Temple–Kato bounds from the top down for a Coulomb-plus-linear potential in three dimensions

(a) A particle in three dimensions has H = −∇² + V with V = r/2 − 6/r (ħ²/2m = 1). E₀ < E₁ < … are its levels among radial states. Starting from a crude lower bound on E₂, enclose E₁ and then E₀.
(b) E₀ < E₁ < … are its levels with angular momentum ℓ = 1. The rest is as in (a).

Bounds are rounded outwards (lower ones down, upper ones up), and energy variances are rounded up. Gaps and percentages come from the rounded numbers as printed.

(a) Here ∇²ψ = ψ″ + 2ψ′/r, with weight r².

The Coulomb potential V₀ = −8/r has levels eₙ = −16/(n + 1)². Since
  r(V − V₀ − 2) = r²/2 − 2r + 2 = (1/2)(r − 2)² ≥ 0
min–max gives E₂ ≥ −16/9 + 2 = 2/9.

Write η for a state's mean energy and σ² for its variance. For χ = (r − 2/3)φ with φ = e^(−3r/2), (H + 1)χ = (r²/2 − 19r/12 + 5/6)φ. Averaging over the normalized φ², ⟨rⁿ⁺¹⟩/⟨rⁿ⟩ = (n + 3)/3, so ⟨r⟩ = 1, ⟨r²⟩ = 4/3, ⟨r³⟩ = 20/9 and ⟨r⁴⟩ = 40/9. Then
  ‖χ‖² = ⟨r² − 4r/3 + 4/9⟩ = 4/3 − 4/3 + 4/9 = 4/9
  (χ, (H + 1)χ) = ⟨r³/2 − 23r²/12 + 17r/9 − 5/9⟩ = 10/9 − 23/9 + 17/9 − 5/9 = −1/9
  ‖(H + 1)χ‖² = ⟨r⁴/4 − 19r³/12 + 481r²/144 − 95r/36 + 25/36⟩ = 10/9 − 95/27 + 481/108 − 95/36 + 25/36 = 11/108
so η₁ = −1 + (−1/9)/(4/9) = −5/4 and σ₁² = (11/108)/(4/9) − (1/4)² = 1/6. As (H − E₁)(H − 2/9) ≥ 0, E₁ ≥ −5/4 − (1/6)/(2/9 + 5/4) = −289/212 > −1.363208.

Now E₁ ≥ −3/2 serves in Temple's inequality for the lowest level. For ψ = (1 + r/3)φ with φ = e^(−10r/3), (H + 9)ψ = (r²/6 − 11r/54 + 1/3)φ. Averaging over the normalized φ², ⟨rⁿ⁺¹⟩/⟨rⁿ⟩ = 3(n + 3)/20, so ⟨r⟩ = 9/20, ⟨r²⟩ = 27/100, ⟨r³⟩ = 81/400 and ⟨r⁴⟩ = 729/4000. Then
  ‖ψ‖² = ⟨r²/9 + 2r/3 + 1⟩ = 3/100 + 3/10 + 1 = 133/100
  (ψ, (H + 9)ψ) = ⟨r³/18 + 8r²/81 − 5r/54 + 1/3⟩ = 9/800 + 2/75 − 1/24 + 1/3 = 791/2400
  ‖(H + 9)ψ‖² = ⟨r⁴/36 − 11r³/162 + 445r²/2916 − 11r/81 + 1/9⟩ = 81/16000 − 11/800 + 89/2160 − 11/180 + 1/9 = 35647/432000
so η = −9 + (791/2400)/(133/100) = −3991/456 and σ² = (35647/432000)/(133/100) − (113/456)² < 0.000634. Thus E₀ ≥ −3991/456 − 0.000634/(−3/2 + 3991/456) > −8.752281.

Since E₀ ≤ −3991/456, also (H + 3991/456)(H − E₁) ≥ 0, and χ gives Kato's E₁ ≤ −5/4 + (1/6)/(−5/4 + 3991/456) < −1.227784.

So −8.752281 ≤ E₀ ≤ −8.752192, a gap of 0.00096% of the kinetic energy (9.24). Numerically (uncertified) E₀ ≈ −8.7522244. On the same scale the lower bound misses it by 0.00061%, and the upper by 0.00035%. The interval −1.363208 ≤ E₁ ≤ −1.227784, around the numerical −1.3234857, is 1.8% of the numerical spacing.

(b) Writing ψ = rYf(r), with Y a spherical harmonic, makes f a radial function in 5 dimensions, with ∇²f = f″ + 4f′/r and weight r⁴.

The Coulomb potential V₀ = −12/r has levels eₙ = −36/(n + 2)². Since
  r(V − V₀ − 24/7) = r²/2 − 24r/7 + 6 = (1/2)(r − 24/7)² + 6/49 ≥ 0
min–max gives E₂ ≥ −9/4 + 24/7 = 33/28 > 7/6.

For χ = (r − 3/2)φ with φ = e^(−4r/3), (H − 1)χ = (r²/2 − 127r/36 + 37/6 − 3/r)φ. Averaging over the normalized φ², ⟨rⁿ⁺¹⟩/⟨rⁿ⟩ = 3(n + 5)/8, so ⟨1/r²⟩ = 16/27, ⟨1/r⟩ = 2/3, ⟨r⟩ = 15/8, ⟨r²⟩ = 135/32, ⟨r³⟩ = 2835/256 and ⟨r⁴⟩ = 8505/256. Then
  ‖χ‖² = ⟨r² − 3r + 9/4⟩ = 135/32 − 45/8 + 9/4 = 27/32
  (χ, (H − 1)χ) = ⟨r³/2 − 77r²/18 + 275r/24 − 49/4 + 9/(2r)⟩ = 2835/512 − 1155/64 + 1375/64 − 49/4 + 3 = −141/512
  ‖(H − 1)χ‖² = ⟨r⁴/4 − 127r³/36 + 24121r²/1296 − 5023r/108 + 2131/36 − 37/r + 9/r²⟩ = 8505/1024 − 40005/1024 + 120605/1536 − 25115/288 + 2131/36 − 74/3 + 16/3 = 635/1536
so η₁ = 1 + (−141/512)/(27/32) = 97/144 and σ₁² = (635/1536)/(27/32) − (47/144)² < 0.384. As (H − E₁)(H − 7/6) ≥ 0, E₁ ≥ 97/144 − 0.384/(7/6 − 97/144) > −0.1053.

Now E₁ ≥ −1/8 serves in Temple's inequality for the lowest level. For f = (1 + r/2)φ with φ = e^(−2r), (H + 1)f = (r²/4 − r)φ. Averaging over the normalized φ², ⟨rⁿ⁺¹⟩/⟨rⁿ⟩ = (n + 5)/4, so ⟨r⟩ = 5/4, ⟨r²⟩ = 15/8, ⟨r³⟩ = 105/32 and ⟨r⁴⟩ = 105/16. Then
  ‖f‖² = ⟨r²/4 + r + 1⟩ = 15/32 + 5/4 + 1 = 87/32
  (f, (H + 1)f) = ⟨r³/8 − r²/4 − r⟩ = 105/256 − 15/32 − 5/4 = −335/256
  ‖(H + 1)f‖² = ⟨r⁴/16 − r³/2 + r²⟩ = 105/256 − 105/64 + 15/8 = 165/256
so η = −1 + (−335/256)/(87/32) = −1031/696 and σ² = (165/256)/(87/32) − (335/696)² < 0.0054. Thus E₀ ≥ −1031/696 − 0.0054/(−1/8 + 1031/696) > −1.4854.

Since E₀ ≤ −1031/696, also (H + 1031/696)(H − E₁) ≥ 0, and χ gives Kato's E₁ ≤ 97/144 + 0.384/(97/144 + 1031/696) < 0.8519.

So −1.4854 ≤ E₀ ≤ −1.4813, a gap of 0.14% of the kinetic energy (2.92). Numerically (uncertified) E₀ ≈ −1.48268. On the same scale the lower bound misses it by 0.093%, and the upper by 0.047%. The interval −0.1053 ≤ E₁ ≤ 0.8519, around the numerical 0.64742, is 45% of the numerical spacing.